A ground-state mean from energy bounds: the transverse-field Ising model on an infinite chain of corner-sharing squares

Each site has a spin ½ with Pauli matrices X, Y, Z, and a string is a product of these. H is the sum of h over all shifts of the site numbers by multiples of 3. Its ground-state energy is e₀ for each copy of h. Enclose ⟨O⟩ in any ground state that those shifts leave unchanged, for
  (a) h = 3Z₁Z₂ + 3Z₁Z₃ − 2Z₂Z₄ − 2Z₃Z₄ − X₁ − X₂ − X₃
    O = X₁ + X₂ + X₃
  (b) h = 3Z₁Z₂ + 3Z₁Z₃ + Z₂Z₄ + Z₃Z₄ − X₁ − 4X₂ − 4X₃
    O = −Z₁Z₃
  (c) h = −4Z₁Z₂ − 4Z₁Z₃ − 4Z₂Z₄ − 4Z₃Z₄ − 3X₁ − 3X₂ − 3X₃
    O = X₁

Bounds are rounded outwards (lower ones down, upper ones up). Percentages come from the rounded numbers as printed.

(a) For an upper bound, start from the uniform mixture with Z₁Z₂ = Z₁Z₃ = −1, Z₃Z₄ = 1, repeated every three sites. With c = cos θ and s = sin θ, U = exp(iθG/2) has U†PU = cP + i·sPG if P anticommutes with G. Apply U, with all its repeats, in turn for
  G = Z₁Y₂, c₁ = 40/41, s₁ = 9/41
  G = Z₁Y₃, c₂ = 40/41, s₂ = 9/41
Only products of the fixed strings have nonzero means in the starting state, so ⟨Z₁Z₂⟩ = −c₁ = −40/41, ⟨Z₁Z₃⟩ = −c₂ = −40/41, ⟨Z₂Z₄⟩ = c₁ = 40/41, ⟨Z₃Z₄⟩ = c₂ = 40/41, ⟨X₁⟩ = 0, ⟨X₂⟩ = s₁ = 9/41, ⟨X₃⟩ = s₂ = 9/41. This gives ⟨h⟩ = 3·(−40/41) + 3·(−40/41) − 2·(40/41) − 2·(40/41) − 9/41 − 9/41 = −418/41 ≤ −10.1951.

From here on, consider only states that H's shifts leave unchanged, so that a string and its shifts have the same mean. If K = h + λO has ⟨K⟩ ≥ L in every such state, then in a ground state λ⟨O⟩ is at least L minus the trial energy.

For λ = 1, K = 3Z₁Z₂ + 3Z₁Z₃ − 2Z₂Z₄ − 2Z₃Z₄. On any set of mutually anticommuting strings P, Σ⟨P⟩² ≤ 1, because the operator Σ⟨P⟩P has the mean Σ⟨P⟩² and squares to that same number. These inequalities can be added with weights. The weighted sets
  3 × {Z₁Z₂}
  3 × {Z₁Z₃}
  2 × {Z₂Z₄}
  2 × {Z₃Z₄}
add up to 3⟨Z₁Z₂⟩² + 3⟨Z₁Z₃⟩² + 2⟨Z₂Z₄⟩² + 2⟨Z₃Z₄⟩² ≤ 10. By Cauchy–Schwarz, with each squared coupling divided by its coefficient in that sum,
  ⟨K⟩² ≤ 10·(9/3 + 9/3 + 4/2 + 4/2) = 100,
so ⟨O⟩ ≥ (−√100 + 10.1951) ≥ 0.195.

For λ = −1, K = 3Z₁Z₂ + 3Z₁Z₃ − 2Z₂Z₄ − 2Z₃Z₄ − 2X₁ − 2X₂ − 2X₃. The weighted sets
  3 × {Z₁Z₂, X₁}
  3 × {Z₁Z₂, X₂}
  3 × {Z₁Z₃, X₁}
  3 × {Z₁Z₃, X₃}
  4 × {Z₂Z₄, X₂}
  4 × {Z₃Z₄, X₃}
add up to 6⟨Z₁Z₂⟩² + 6⟨Z₁Z₃⟩² + 4⟨Z₂Z₄⟩² + 4⟨Z₃Z₄⟩² + 6⟨X₁⟩² + 7⟨X₂⟩² + 7⟨X₃⟩² ≤ 20. By Cauchy–Schwarz,
  ⟨K⟩² ≤ 20·(9/6 + 9/6 + 4/4 + 4/4 + 4/6 + 4/7 + 4/7) = 2860/21,
so ⟨O⟩ ≤ (√(2860/21) − 10.1951) ≤ 1.475.

Hence 0.195 ≤ ⟨O⟩ ≤ 1.475, which is 21% of [−3, 3]. Numerically (uncertified, on a ring of 12 sites) ⟨O⟩ ≈ 0.498.

(b) For an upper bound, take these blocks side by side (unnormalized, with Z = 1 on ↑), repeated every three sites:
  |↑⟩ + 7|↓⟩ on site 1, with ⟨X₁⟩ = 7/25, ⟨Z₁⟩ = −24/25
  5|↑⟩ + 2|↓⟩ on site 2, with ⟨X₂⟩ = 20/29, ⟨Z₂⟩ = 21/29
  5|↑⟩ + 2|↓⟩ on site 3, with ⟨X₃⟩ = 20/29, ⟨Z₃⟩ = 21/29
A term's mean is the product of its parts' means in the blocks. This gives ⟨h⟩ = 3·(−24/25)·(21/29) + 3·(−24/25)·(21/29) + (21/29)·(−24/25) + (21/29)·(−24/25) − 7/25 − 4·(20/29) − 4·(20/29) = −1647/145 ≤ −11.3586.

For λ = 3, K = 3Z₁Z₂ + Z₂Z₄ + Z₃Z₄ − X₁ − 4X₂ − 4X₃. The weighted sets
  2 × {Z₁Z₂, X₁}
  6 × {Z₁Z₂, X₂}
  3 × {Z₂Z₄, X₂}
  7 × {Z₃Z₄, X₃}
add up to 8⟨Z₁Z₂⟩² + 3⟨Z₂Z₄⟩² + 7⟨Z₃Z₄⟩² + 2⟨X₁⟩² + 9⟨X₂⟩² + 7⟨X₃⟩² ≤ 18. By Cauchy–Schwarz,
  ⟨K⟩² ≤ 18·(9/8 + 1/3 + 1/7 + 1/2 + 16/9 + 16/7) = 3107/28,
so ⟨O⟩ ≥ (−√(3107/28) + 11.3586)/3 ≥ 0.274.

For λ = −4, K = 3Z₁Z₂ + 7Z₁Z₃ + Z₂Z₄ + Z₃Z₄ − X₁ − 4X₂ − 4X₃. The weighted sets
  7 × {Z₁Z₂, X₂}
  3 × {Z₁Z₃, X₁}
  10 × {Z₁Z₃, X₃}
  2 × {Z₂Z₄, X₂}
  2 × {Z₃Z₄, X₃}
add up to 7⟨Z₁Z₂⟩² + 13⟨Z₁Z₃⟩² + 2⟨Z₂Z₄⟩² + 2⟨Z₃Z₄⟩² + 3⟨X₁⟩² + 9⟨X₂⟩² + 12⟨X₃⟩² ≤ 24. By Cauchy–Schwarz,
  ⟨K⟩² ≤ 24·(9/7 + 49/13 + 1/2 + 1/2 + 1/3 + 16/9 + 16/12) = 62240/273,
so ⟨O⟩ ≤ (√(62240/273) − 11.3586)/4 ≤ 0.936.

Hence 0.274 ≤ ⟨O⟩ ≤ 0.936, which is 33% of [−1, 1]. Numerically ⟨O⟩ ≈ 0.676.

(c) For an upper bound, take these blocks side by side, repeated every three sites:
  7|↑⟩ + |↓⟩ on site 1, with ⟨X₁⟩ = 7/25, ⟨Z₁⟩ = 24/25
  5|↑⟩ + |↓⟩ on site 2, with ⟨X₂⟩ = 5/13, ⟨Z₂⟩ = 12/13
  5|↑⟩ + |↓⟩ on site 3, with ⟨X₃⟩ = 5/13, ⟨Z₃⟩ = 12/13
This gives ⟨h⟩ = −4·(24/25)·(12/13) − 4·(24/25)·(12/13) − 4·(12/13)·(24/25) − 4·(12/13)·(24/25) − 3·(7/25) − 3·(5/13) − 3·(5/13) = −5631/325 ≤ −17.3261.

For λ = 3, K = −4Z₁Z₂ − 4Z₁Z₃ − 4Z₂Z₄ − 4Z₃Z₄ − 3X₂ − 3X₃. The weighted sets
  1 × {Z₁Z₂, X₂}
  1 × {Z₁Z₃, X₃}
  1 × {Z₂Z₄, X₂}
  1 × {Z₃Z₄, X₃}
add up to ⟨Z₁Z₂⟩² + ⟨Z₁Z₃⟩² + ⟨Z₂Z₄⟩² + ⟨Z₃Z₄⟩² + 2⟨X₂⟩² + 2⟨X₃⟩² ≤ 4. By Cauchy–Schwarz,
  ⟨K⟩² ≤ 4·(16 + 16 + 16 + 16 + 9/2 + 9/2) = 292,
so ⟨O⟩ ≥ (−√292 + 17.3261)/3 ≥ 0.079.

For λ = −4, K = −4Z₁Z₂ − 4Z₁Z₃ − 4Z₂Z₄ − 4Z₃Z₄ − 7X₁ − 3X₂ − 3X₃. The weighted sets
  1 × {Z₁Z₂, X₁}
  1 × {Z₁Z₃, X₁}
  1 × {Z₂Z₄, X₂}
  1 × {Z₃Z₄, X₃}
add up to ⟨Z₁Z₂⟩² + ⟨Z₁Z₃⟩² + ⟨Z₂Z₄⟩² + ⟨Z₃Z₄⟩² + 2⟨X₁⟩² + ⟨X₂⟩² + ⟨X₃⟩² ≤ 4. By Cauchy–Schwarz,
  ⟨K⟩² ≤ 4·(16 + 16 + 16 + 16 + 49/2 + 9 + 9) = 426,
so ⟨O⟩ ≤ (√426 − 17.3261)/4 ≤ 0.829.

Hence 0.079 ≤ ⟨O⟩ ≤ 0.829, which is 38% of [−1, 1]. Numerically ⟨O⟩ ≈ 0.204.